Using the spin of an open shell in a 2-RDM bound: 7 electrons in 6 orbitals of the radical cation of methylketene

C₃H₄O⁺, the radical cation of methylketene (SMILES CC=C=O, with its heavy atoms numbered from the left). Its heavy atoms lie in the xy plane. Bond lengths in Å: C2–C3 1.34; C3–O 1.13. We keep 7 electrons in 6 localized ROHF/6-31G* orbitals of the doublet, and freeze the other 22. Filled in the mean field: 1 = sp(O), 2 = πz(C3–O), 3 = π(C3–O). Half filled: 4 = pz(C2) + pz(C3) − pz(O). Empty: 5 = π*(C3–O), 6 = πz*(C2–C3–O).

H = Σ h_pq E_pq + ½ Σ (pq|rs)(E_pq E_rs − δ_qr E_ps), where E_pq = a_p†a_q + b_p†b_q, and a and b annihilate up and down electrons. Our bounds are for this finite model, defined by these rounded integrals, with h_pq = h_qp, (pq|rs) = (qp|rs) = (rs|pq) and all others zero. All energies are in millihartree.
h11 = −4656, h22 = −4136, h33 = −4156, h44 = −2382, h55 = −3241, h66 = −2796, h24 = 447, h26 = −399, h35 = 588, h46 = 648
(11|11) = 908, (11|22) = 614, (11|33) = 623, (11|44) = 270, (11|55) = 486, (11|66) = 403, (22|22) = 629, (22|33) = 582, (22|44) = 319, (22|55) = 507, (22|66) = 469, (33|33) = 642, (33|44) = 303, (33|55) = 543, (33|66) = 439, (44|44) = 445, (44|55) = 354, (44|66) = 407, (55|55) = 574, (55|66) = 479, (66|66) = 498
(12|12) = 64, (13|13) = 65, (14|14) = 15, (15|15) = 47, (16|16) = 32, (23|23) = 27, (24|24) = 57, (25|25) = 15, (26|26) = 106, (34|34) = 4, (35|35) = 150, (36|36) = 11, (45|45) = 6, (46|46) = 106, (56|56) = 19
(11|24) = −136, (11|26) = 151, (11|35) = −200, (11|46) = −130, (22|24) = −88, (22|26) = 64, (22|35) = −86, (22|46) = −126, (33|24) = −80, (33|26) = 59, (33|35) = −107, (33|46) = −114, (44|24) = 36, (44|26) = −20, (44|35) = 33, (44|46) = 57, (55|24) = −17, (55|26) = −20, (55|35) = 14, (55|46) = −91, (66|24) = 8, (66|26) = −37, (66|35) = 26, (66|46) = −45
(12|14) = −29, (12|16) = 42, (13|15) = −52, (14|16) = −21, (23|25) = −7, (23|34) = −7, (23|36) = 5, (23|45) = 9, (23|56) = −16, (24|26) = −67, (24|35) = 70, (24|46) = 34, (25|34) = 7, (25|36) = −12, (25|45) = 1, (25|56) = −4, (26|35) = −100, (26|46) = −3, (34|36) = −6, (35|46) = 23, (36|45) = −1, (36|56) = 4, (45|56) = −9

How cheaply can we narrow the window on the energy E of the lowest doublet, and how much comes from its spin alone? The variational 2-RDM (two-electron reduced density matrix) lower bound, or bootstrap, is a semidefinite program. Its unknowns are the one- and two-body moments (expectation values), and it minimizes ⟨H⟩ under conditions that the true state meets. The moments that it finds, the minimizer, need not be those of any state. They can be taken real, and averaged over spin rotations and the changes of orbitals' signs that leave H unchanged. For an open shell, averaging over rotations makes the program smaller but the bound weaker. We start with the sum rules ⟨N⟩ = 7, ⟨E_pq N⟩ = 7⟨E_pq⟩ and ⟨S²⟩ = ¾, and with ⟨O†O⟩ ≥ 0 for every O that removes two electrons (the P condition), adds two (Q) or moves one (G). Our plan from the start is to take the state with Sz = S in place of the average over rotations. In the first step we compare that with some cheap conditions, and then we set a target for the gap. At each later step we try further conditions, going on to larger ones, up to a limit, if none gains much. We shortlist them by their results, and from that list keep the cheapest that meets the target, or else the cheapest that gains at least two thirds as much as the best.

For orbital 1, say, α1 = a1†a1, β1 = b1†b1, α1′ = 1 − α1, n1 = E11, m1 = 2 − n1, S1 is its spin, and z1, s1 and d1 project on zero, single and double occupation. A configuration lists the number of electrons in each orbital. The upper bound comes from a trial state, here the lowest doublet eigenvector, at −17492.790. Its main configurations, with their weights rounded down, are 222100 94.5%, 211111 1.4%, 220120 1.2%, 211210 0.69%, 202102 0.55%, 212101 0.51%. Numbers are computed in floating point unless they are called proved. Proved bounds are rounded outwards. Unproved energies and gains can be off by 1 in their last digit, as we round them so that they add up. Working uses the printed numbers, an expectation value given without working uses the unrounded moments, and a 0 may be a small number rounded.

Step 1. P, Q and G give −17499.127, which leaves a gap of 6.337. We show a few of the moments, rounded, in units of 10⁻⁴. We mostly pick ones that differ a lot from the trial state's, or that a test below depends on.
moment | meaning | trial state | minimizer
d6 | πz*(C2–C3–O) doubly occupied | 63 | 158
m2n6 | holes in πz(C3–O) times electrons in πz*(C2–C3–O) | 503 | 726
S3·S4 | spin correlation of π(C3–O) and orbital 4 | −2 | 99
S4·S5 | spin correlation of orbital 4 and π*(C3–O) | 2 | 36
S4·S6 | spin correlation of orbital 4 and πz*(C2–C3–O) | −54 | −121
E62 | an electron from πz(C3–O) to πz*(C2–C3–O) | −208 | −143
E62² | a pair from πz(C3–O) to πz*(C2–C3–O) | −1472 | −1803
Against the trial state, the minimizer changes the terms of H that move no electrons by +11.32. Among the others, it saves most on moving an electron from πz(C3–O) to πz*(C2–C3–O) (−3.75), then a pair from πz(C3–O) to πz*(C2–C3–O) (−3.51), then a pair from π(C3–O) to π*(C3–O) (−2.72).

In this step we search separately for inequalities that involve the total spin, and reserve up to two numbered tests for them, even if other kinds of test promise more. To find the other numbered tests, we scan thousands of simple inequalities and equations at the minimizer, and pick a few that it breaks, favouring short ones with a large estimated gain.

(1) While πz*(C2–C3–O) holds one electron, the other orbitals have spin 0 or 1, to make ½ in all. Then S6·S = ½(S² + S6² − (S − S6)²) is ¾ or −¼. So S6·S ≥ −¼ s6.
⟨S6·S⟩ = ⟨¾ s6 + S1·S6 + S2·S6 + S3·S6 + S4·S6 + S5·S6⟩ = ¾(105) + 0 + (−75) + 43 + (−121) + (−26) ≈ −100
⟨¼ s6 + S6·S⟩ = ¼(105) + (−100) ≈ −74, which is impossible. The trial state gives 84. Mixing in 74/158 ≈ 47% of the trial state would repair it, so alone it can close at most that much of the gap.

(2) Let T = S3 + S5, the spin of π(C3–O) and π*(C3–O), and R = S − T. They must couple to spin ½, so T·S = ½(S² + T² − R²) is 0 if T² = 0, and otherwise has these ranges: T² = ¾, −¼ to ¾; T² = 2, −½ to 1. So T² − T·S ≥ 0.
⟨T·R⟩ = ⟨S1·S3 + S2·S3 + S3·S4 + S3·S6 + S1·S5 + S2·S5 + S4·S5 + S5·S6⟩ = 0 + (−63) + 99 + 43 + 0 + 48 + 36 + (−26) = 137
With T·S = T² + T·R, ⟨T² − T·S⟩ = ⟨−T·R⟩ = −137, which is impossible. The trial state gives 14.8.

(3) X = α4 + α6 − α2′ takes integer values, so X(X − 1) ≥ 0.
⟨½X(X − 1)⟩ = ⟨α2′ − α2′α4 − α2′α6 + α4α6⟩ = 289 − 192 − 207 + 59 = −51, which is impossible. The trial state gives 5.1.

Erdahl's T1 condition is ⟨O†O + OO†⟩ ≥ 0 for any sum O of products of three annihilators. The three-body terms cancel. T2 is like T1, but for products of a creator followed by two annihilators. T2′ extends T2 by letting each of its two squares add its own single annihilators, on any of the same orbitals, to O. Three sets in braces give the orbitals for each of O's three factors. Doublet or quartet limits O to that spin. We can ask that a few orbitals have a positive reduced density matrix, with only the electron numbers and spins that the other orbitals can complete. Its higher moments are new unknowns, shared with any other condition on those orbitals.
A condition's cost is its number of Lagrange multipliers: one for an equation or inequality, and r(r + 1)/2 for each spin block with r rows, which makes 2034 for P, Q and G. Its least eigenvalue is that of its matrix at the current minimizer, in the moments' units, with a row for each distinct product of operators. Its gain is the rise in the bound when we add it and solve again. A density matrix has a row for each allowed state. Higher moments are chosen to make the least eigenvalue as large as possible, even where kept conditions share them.
Instead of averaging over rotations, we can take the member |ψ⟩ of the multiplet with Sz = S. Its up and down moments are then separate unknowns, the sum rules say that N↑ − 4, N↓ − 3 and S₊ = Σ a_p†b_p annihilate it, and each block has one change in Sz instead of one spin.
To search for good orbitals for a type of condition, we estimate the gains of many choices, solve with up to three of the most promising, and list the best. Other candidates may just take the orbitals of a numbered test. In all we solve with 16 conditions, and list 11.
condition | cost | least eigenvalue | gain
(1) alone | 1 | – | 0.118
(3) alone | 1 | – | 0.656
(2) alone | 1 | – | 0.576
(1) for every choice of orbitals | 6 | – | 0.118
(2) for every choice of orbitals | 15 | – | 0.576
density matrix of {2,4,6} | 104 | −8.0 | 2.330
T1 on {2,4}{3,5}{4,6} | 126 | −95 | 1.975
doublet T2 on {3,5}†{2,4,6}{2,4,6} | 171 | −100 | 2.063
T2 on {3,5}†{2,4,6}{2,4,6} | 192 | −100 | 2.067
T2′ on {3,5}†{2,4,6}{2,4,6} | 427 | −100 | 2.100
P, Q and G for Sz = S | 5772 | – | 4.117
Taking Sz = S gains most in this table, but we put a low cap on the others' cost. Adding all of T1 instead would gain 3.898 at a cost of 2695. As planned, we take Sz = S from now on, and the gap falls to 2.220. We set a target of 0.15.

Step 2.
moment | meaning | trial state | minimizer
n5 | electrons in π*(C3–O) | 509 | 553
m3n5 | holes in π(C3–O) times electrons in π*(C3–O) | 762 | 847
α2 − β2 | spin density of πz(C3–O) | 176 | 194
α4 − β4 | spin density of orbital 4 | 9789 | 9753
E53² | a pair from π(C3–O) to π*(C3–O) | −2180 | −2320

The negative eigenvalues of the whole T1 matrix, over spin orbitals, add up to −204 in those units, with most weight on products of the orbitals 246 (10%), 256 (8%), 236 (7%) and 135 (6%). Those of T2 add up to −1063, led by 5†35 (4%), 5†26 (4%), 2†35 (3%) and 6†26 (3%).

(4) X = α1′ + α3′ + β3′ − β5 takes integer values, so X(X − 1) ≥ 0.
⟨½X(X − 1)⟩ = ⟨β5 + α1′α3′ + α1′β3′ − α1′β5 + α3′β3′ − α3′β5 − β3′β5⟩ = 259 + 1 + 1 − 8 + 150 − 155 − 255 = −7, which is impossible. The trial state gives 2.7.

(5) This tests the spins and occupations of πz(C3–O), π(C3–O) and π*(C3–O) with the T2 operators u = b2†b3b5, v = a2†b3a5 and w = a5†b5a6, writing (u,v) for ⟨u†v + vu†⟩.
(u,u) = ⟨β2′β3β5 + β2β3′β5′⟩ = ⟨β3′ − β2′β3′ + β2′β5 − β3′β5⟩ = 263 − 76 + 74 − 255 = 6
(v,v) = ⟨α2′β3α5 + α2β3′α5′⟩ = ⟨β3′ − α2′β3′ + α2′α5 − β3′α5⟩ = 263 − 53 + 39 − 161 = 88
(w,w) = ⟨α5′β5α6 + α5β5′α6′⟩ = ⟨α5 − α5β5 − α5α6 + β5α6⟩ = 294 − 159 − 45 + 59 = 149
(u,v) = ⟨a2†b5†b2a5⟩ = −32
(u,w) = ⟨−a6†b2†b3a5⟩ = −16
(v,w) = 0
For O = 9u + 3v + w, (O,O) = 81(6) + 9(88) + 149 + 54(−32) + 18(−16) + 6(0) = −589, which is impossible. The trial state gives 234. So alone it can close at most 589/823 ≈ 72% of the gap.

(6) In a doublet, the spins of πz(C3–O) and π*(C3–O) are correlated equally along every axis, since 3 S2z S5z − S2·S5 has spin 2, which can't couple ½ to ½.
⟨3 S2z S5z − S2·S5⟩ = ⟨−½ α2′α5 + ½ β2′α5 + ½ α2′β5 + a2†b5†b2a5 − ½ β2′β5⟩ = −½(39) + ½(114) + ½(47) + (−32) − ½(74) = −8, which is impossible.

Braces limit O to some orbitals. Spin-resolved P, Q and G count only the part of O|ψ⟩ whose spin equals its Sz = M ≥ 0. With O′ = [S₊, O] and O″ = [S₊, O′], its squared norm is ⟨O†O⟩ − ⟨O′†O′⟩/(2M + 2) + ⟨O″†O″⟩/(2(2M + 2)(2M + 3)). The quadrupole sum rules say that all two-body operators of spin 2 have zero expectation in a doublet.
We solve with 32 conditions, and list 12. From a long list like this one we also drop some at random, but never the best of all.
condition | cost | least eigenvalue | gain
(5) alone | 1 | – | 0.024
(4) for every choice of orbitals | 120 | – | 0.045
quadrupole sum rules | 120 | – | 0.097
density matrix of {1,3,5} | 218 | – | 0.087
spin-resolved Q | 786 | −2.7 | 0.042
spin-resolved P | 786 | −3.3 | 0.010
density matrices of {1,3,5}, {2,3,5}, {2,4,6} and {3,5,6} | 872 | – | 0.298
T2 on {2,4,5,6}†{2,3}{3,5} | 1796 | −10 | 0.135
T1 on {2,3,4,5,6} | 2660 | −11 | 0.507
spin-resolved G | 3294 | −12 | 0.337
T2 on {2,3,4,5,6}†{2,3,5}{2,3,5} | 3900 | −11 | 0.243
T2 on {2,4,5,6}†{2,3}{2,3,5,6} | 5112 | −11 | 0.238
We keep T1 on {2,3,4,5,6}, and the gap falls to 1.713.

Step 3. The unit is now 10⁻⁵.
moment | meaning | trial state | minimizer
n5 | electrons in π*(C3–O) | 5089 | 5456
z1 | sp(O) empty | 86 | 113
α2 − β2 | spin density of πz(C3–O) | 1756 | 1861
α4 − β4 | spin density of orbital 4 | 97891 | 97720
E62E53 | electrons from πz(C3–O) to πz*(C2–C3–O) and from π(C3–O) to π*(C3–O) | 22421 | 23530

The negative eigenvalues of T1 add up to −321, led by 355 (15%), 335 (12%), 246 (7%) and 226 (7%). Those of T2 add up to −3682, led by 5†35 (5%), 3†35 (4%), 6†26 (4%) and 2†35 (3%).

(7) This tests the spins and occupations of sp(O) and πz(C3–O) with the T2′ operators u = a1†b1a6, v = α1′b2 and w = β1′b2.
(u,u) = ⟨α1′β1α6 + α1β1′α6′⟩ = ⟨β1′ − α1′β1′ + α1′α6 − β1′α6⟩ = 115 − 113 + 56 − 81 = −23, which is already impossible
(v,v) = ⟨α1′β2 + α1′β2′⟩ = ⟨α1′⟩ = 113
(w,w) = ⟨β1′β2 + β1′β2′⟩ = ⟨β1′⟩ = 115
(u,v) = ⟨a6†b1†b2a1⟩ = −5
(u,w) = ⟨−a6†b1†b2a1⟩ = 5
(v,w) = ⟨α1′β1′⟩ = 113
For O = 3u + v − w, (O,O) = 9(−23) + 113 + 115 + 6(−5) − 6(5) − 2(113) = −265, which is impossible. The trial state gives 0.

We solve with 15 conditions, and list 12.
condition | cost | least eigenvalue | gain
(7) with any coefficients | 6 | −25 | 0.012
quadrupole sum rules | 120 | – | 0.043
density matrix of {1,4,6} | 218 | – | 0.017
spin-resolved P | 786 | −0.37 | 0.001
spin-resolved Q | 786 | −10 | 0.017
density matrices of {1,2,6}, {1,3,6}, {1,4,6} and {1,5,6} | 872 | – | 0.026
spin-resolved G | 3294 | −42 | 0.115
T1 on {5,6}{1,2,3,4,5}{1,2,3,4,6} | 4694 | −46 | 0.075
all of T1 | 8610 | −63 | 0.203
T2′ on {2,3,4,5,6}†{2,3}{2,3,5,6} | 9770 | −56 | 0.247
T2′ on {2,3,4,5,6}†{2,3,6}{2,3,4,5,6} | 27830 | −115 | 1.292
T2 on {2,3,4,5,6}†{2,3,5,6}{2,3,4,5,6} | 31620 | −113 | 0.991
We keep T2′ on {2,3,4,5,6}†{2,3,6}{2,3,4,5,6}, and the gap falls to 0.421.

Step 4.
moment | meaning | trial state | minimizer
m2 | holes in πz(C3–O) | 4914 | 5041
α4 − β4 | spin density of orbital 4 | 97891 | 97786
α6 − β6 | spin density of πz*(C2–C3–O) | 323 | 373
S3·S5 | spin correlation of π(C3–O) and π*(C3–O) | −1629 | −1565
E62 | an electron from πz(C3–O) to πz*(C2–C3–O) | −2083 | −2146
Against the trial state, the minimizer changes the terms of H that move no electrons by +1.56. Among the others, it saves most on moving an electron from πz(C3–O) to πz*(C2–C3–O) (−0.30), then two electrons from πz(C3–O) and π(C3–O) to π*(C3–O) and πz*(C2–C3–O) (−0.27), then an electron from orbital 4 to πz*(C2–C3–O) (−0.26).

The negative eigenvalues of T1 add up to −161, led by 355 (24%), 266 (18%), 246 (14%) and 256 (10%). Those of T2 add up to −472, led by 5†35 (6%), 3†35 (5%), 3†26 (4%) and 1†15 (4%).

(8) In a doublet, the spins of sp(O) and π(C3–O) are correlated equally along every axis, since S1·S3 − 3 S1z S3z has spin 2, which can't couple ½ to ½.
⟨S1·S3 − 3 S1z S3z⟩ = ⟨−½ α1′α3′ + ½ β1′α3′ + ½ α1′β3′ − a1†b3†b1a3 − ½ β1′β3′⟩ = −½(5) + ½(6) + ½(5) − 2 − ½(6) = −2, which is impossible.

A triangle inequality says that the probabilities of an occupation pattern on three spin orbitals and of its opposite have a nonnegative sum.
condition | cost | least eigenvalue | gain
quadrupole sum rules | 120 | – | 0.014
spin-resolved Q | 786 | −2.1 | 0.002
spin-resolved P | 786 | −0.45 | 0.001
all triangle inequalities | 880 | −0.92 | 0.001
spin-resolved G | 3294 | −5.9 | 0.003
all of T1 | 8610 | −42 | 0.075
T2′ on {1,2,3,5,6}†{1,5,6}{1,2,3,5,6} | 27830 | −7.6 | 0.009
T2′ on {2,3,4,5,6} | 36960 | −28 | 0.129
T2′ on {1,2,3,5,6}†{1,2,4,5,6}{1,2,3,4,5,6} | 74606 | −43 | 0.120
The last addition has cut the gain of spin-resolved G from 0.115 to 0.003. We keep T2′ on {2,3,4,5,6}, and the gap falls to 0.292.

Step 5.
moment | meaning | trial state | minimizer
z1 | sp(O) empty | 86 | 98
α4 − β4 | spin density of orbital 4 | 97891 | 97829
α6 − β6 | spin density of πz*(C2–C3–O) | 323 | 365
S4·S5 | spin correlation of orbital 4 and π*(C3–O) | 22 | −8
E62E53 | electrons from πz(C3–O) to πz*(C2–C3–O) and from π(C3–O) to π*(C3–O) | 22421 | 22610

The negative eigenvalues of T1 add up to −137, led by 355 (31%), 266 (19%), 246 (15%) and 256 (8%). Those of T2 add up to −277, led by 2†35 (5%), 1†16 (5%), 1†15 (5%) and 5†35 (5%).

(9) This tests the amplitude for moving an electron from πz(C3–O) to πz*(C2–C3–O) with the T2′ operators u = b1†a1b2, v = α1′a6 and w = β1′a6.
(u,u) = ⟨α1β1′β2 + α1′β1β2′⟩ = ⟨β1′ − α1′β1′ + α1′β2′ − β1′β2′⟩ = 98 − 98 + 11 − 11 = 0
(v,v) = ⟨α1′α6 + α1′α6′⟩ = ⟨α1′⟩ = 98
(w,w) = ⟨β1′α6 + β1′α6′⟩ = ⟨β1′⟩ = 98
(u,v) = ⟨−a6†b1†b2a1⟩ = 5
(u,w) = ⟨a6†b1†b2a1⟩ = −5
(v,w) = ⟨α1′β1′⟩ = 98
For O = u − v + w, (O,O) = 0 + 98 + 98 − 2(5) + 2(−5) − 2(98) = −20, which is impossible. The trial state gives 0.

(10) The spin of πz*(C2–C3–O) can couple to sp(O) only while that holds one electron, and S1·S6 is −¾ in a singlet and ¼ in a triplet. So S1·S6 ≤ ¼ s1.
⟨¼ s1 − S1·S6⟩ = ¼(0.6) − 1.6 = −1.45, which is impossible. The trial state gives 0.

condition | cost | least eigenvalue | gain
(10) alone | 1 | – | 0.002
(10) for every choice of orbitals | 30 | – | 0.004
(9) for every choice of orbitals | 120 | – | 0.002
quadrupole sum rules | 120 | – | 0.010
spin-resolved P | 786 | −0.58 | 0.001
spin-resolved Q | 786 | −1.0 | 0.001
spin-resolved G | 3294 | −0.73 | 0.000
all of T1 | 8610 | −37 | 0.064
T2 on {1,2,3,4,5,6}†{1,2,3,5,6}{1,2,3,5,6} | 47970 | −22 | 0.030
T2′ on {1,2,3,5,6}†{1,2,3,5,6}{1,2,3,4,5,6} | 74606 | −42 | 0.092
T2′ on {1,2,3,5,6}†{1,2,4,5,6}{1,2,3,4,5,6} | 74606 | −39 | 0.077
We keep all of T1, and the gap falls to 0.228.

In one more step we solve with 8 conditions, but the one that we would keep narrows the gap by only 3%. We stop without it.

The bound falls short of the target. All three spin-resolved conditions and the quadrupole sum rules, in place of our additions, would leave 1.712. Leaving out each addition in turn would lose 0.000, 0.000, 0.118 and 0.064. For comparison, P, Q and G for Sz = S would leave 1.510 with all of T1 at a cost of 8610, or 0.143 with all of T2′ at a cost of 109632.

For the conditions that we kept, the Lagrange multipliers write H as a constant plus terms with nonnegative expectation values (a sum-of-squares certificate, too long to print). Rounding them and the trial state, checking in exact arithmetic and rounding the result outwards proves −17493.019 ≤ E ≤ −17492.790.
Evaluating the certificate in the trial state shows where the remaining gap is, rounded so as to add up: 0.001 in P, 0.036 in Q, 0.006 in G, 0.172 in T2′ on {2,3,4,5,6} and 0.013 in all of T1. The other conditions have under 0.001 each.